Driven two-photon Jaynes–Cummings model: lowest level of a sector

A doublet (σz = ±1, σ₊ = σ₋† = |↑⟩⟨↓|) couples to an untruncated oscillator a. In units of a's quantum,
H = a†a + σz + 0.4(a²σ₊ + a†²σ₋) + 0.5(σ₊ + σ₋).
Enclose the lowest energy E among the states that H connects to |0,↓⟩ (no quanta).

Bounds are rounded outwards (lower ones down, upper ones up). Gaps, misses and percentage errors come from the printed numbers.

a²σ₊ annihilates |0,↓⟩, and σ₊ and a†²σ₋ alternately generate |0,↓⟩, |0,↑⟩, |2,↓⟩, |2,↑⟩, |4,↓⟩, …. In this chain d(n) = ⟨n|H|n⟩ and β(n) = ⟨n−1|H|n⟩², counting sites from 0.
|2j,↓⟩: d(2j) = 2j − 1, β(2j) = 0.16(2j)(2j−1).
|2j,↑⟩: d(2j+1) = 2j + 1, β(2j+1) = 0.25.
Thus d = −1, 1, 1, 3, 3, 5, 5, 7, … and β = 0, 0.25, 0.32, 0.25, 1.92, 0.25, 4.8, 0.25, ….

For any weight q > 0, a link can lower the energy by at most qψ(n)² + (β/q)ψ(n−1)², by a completed square. So H ≥ diag R, with R(n) = d(n) − q(n) − β(n+1)/q(n+1) and q(0) = 0. The weights q(2j) = 2j and q(2j+1) = 2 give
R(2j) = 2j − 1 − 2j − 0.125 = −1.125,
R(2j+1) = 2j + 1 − 2 − 0.16(2j+1) = 1.68j − 1.16.
So R = −1.125, −1.16, −1.125, 0.52, −1.125, … and E ≥ R(1) = −1.16.

Now keep sites 0 to 3 exact. For the tail, q(2j) = 0.8(2j) and q(2j+1) = 2.5 give
R(2j) = 2j − 1 − 0.8(2j) − 0.1 = 0.4j − 1.1,
R(2j+1) = 2j + 1 − 2.5 − 0.2(2j+1) = 1.6j − 1.7.
Beyond site 3, R(n) ≥ R(4) = −0.3 ≥ x = −1.127, so there the pivots of H − x, eliminated inwards by p(n) = d(n) − x − β(n+1)/p(n+1), are at least q(n). From q(4) = 3.2, rounding down:
p(3): 4.127 − 1.92/3.2 → 3.527
p(2): 2.127 − 0.25/3.527 → 2.0561
p(1): 2.127 − 0.32/2.0561 → 1.9713
p(0): 0.127 − 0.25/1.9713 → 0.0001
All are positive, so E ≥ −1.127. The state ψ = (100, −25, 7, −1) has Σψ² = 10675 and Σdψ² = −10000 + 625 + 49 + 3 = −9323, and the links subtract 2(2500√0.25 + 175√0.32 + 7√0.25) ≥ 2704.9, so ⟨H⟩ ≤ (−9323 − 2704.9)/10675 ≤ −1.1267.

The coupling lowers the level by S = d(0) − E ≈ 0.127. Each row is a separate certificate, whose pivots keep more digits than the worked ones.
last site kept | lower (pivots) | upper (chain cut there) | gap/S | time
1 | −1.130 | −1.118 | 0.094 | 2 ms
2 | −1.12697 | −1.12651 | 0.0036 | 3 ms
3 | −1.126828 | −1.126780 | 3.8e-4 | 3 ms
4 | −1.12681663 | −1.12681564 | 7.8e-6 | 3 ms
5 | −1.126816119 | −1.126816040 | 6.2e-7 | 2 ms

The bound −1.16 misses by 26% of S, of which 99.55% is ⟨R⟩ − R(1) and 0.45% the dropped squares. Uncertified, ⟨a†a⟩ ≈ 0.00930 and ⟨σz⟩ ≈ −0.880.

Second-order perturbation theory about site 0 gives −1 − 0.25/2 ≈ −1.12500, which is too high by 1.4% of S. Fourth order adds (0.25/2²)(0.25/2 − 0.32/2) ≈ −0.00219, and the sum, −1.12719, is too low by 0.29% of S.

With the couplings scaled by λ, new round weights, and the miss and S taken from each row's upper bound:
λ | bound from the least R | E | its miss/S
0.25 | −1.01250 | [−1.00783, −1.00782] | 60%
0.5 | −1.04000 | [−1.03139, −1.03138] | 27%
1.5 | −1.3750 | [−1.2888, −1.2887] | 30%
2 | −1.625 | [−1.520, −1.519] | 20%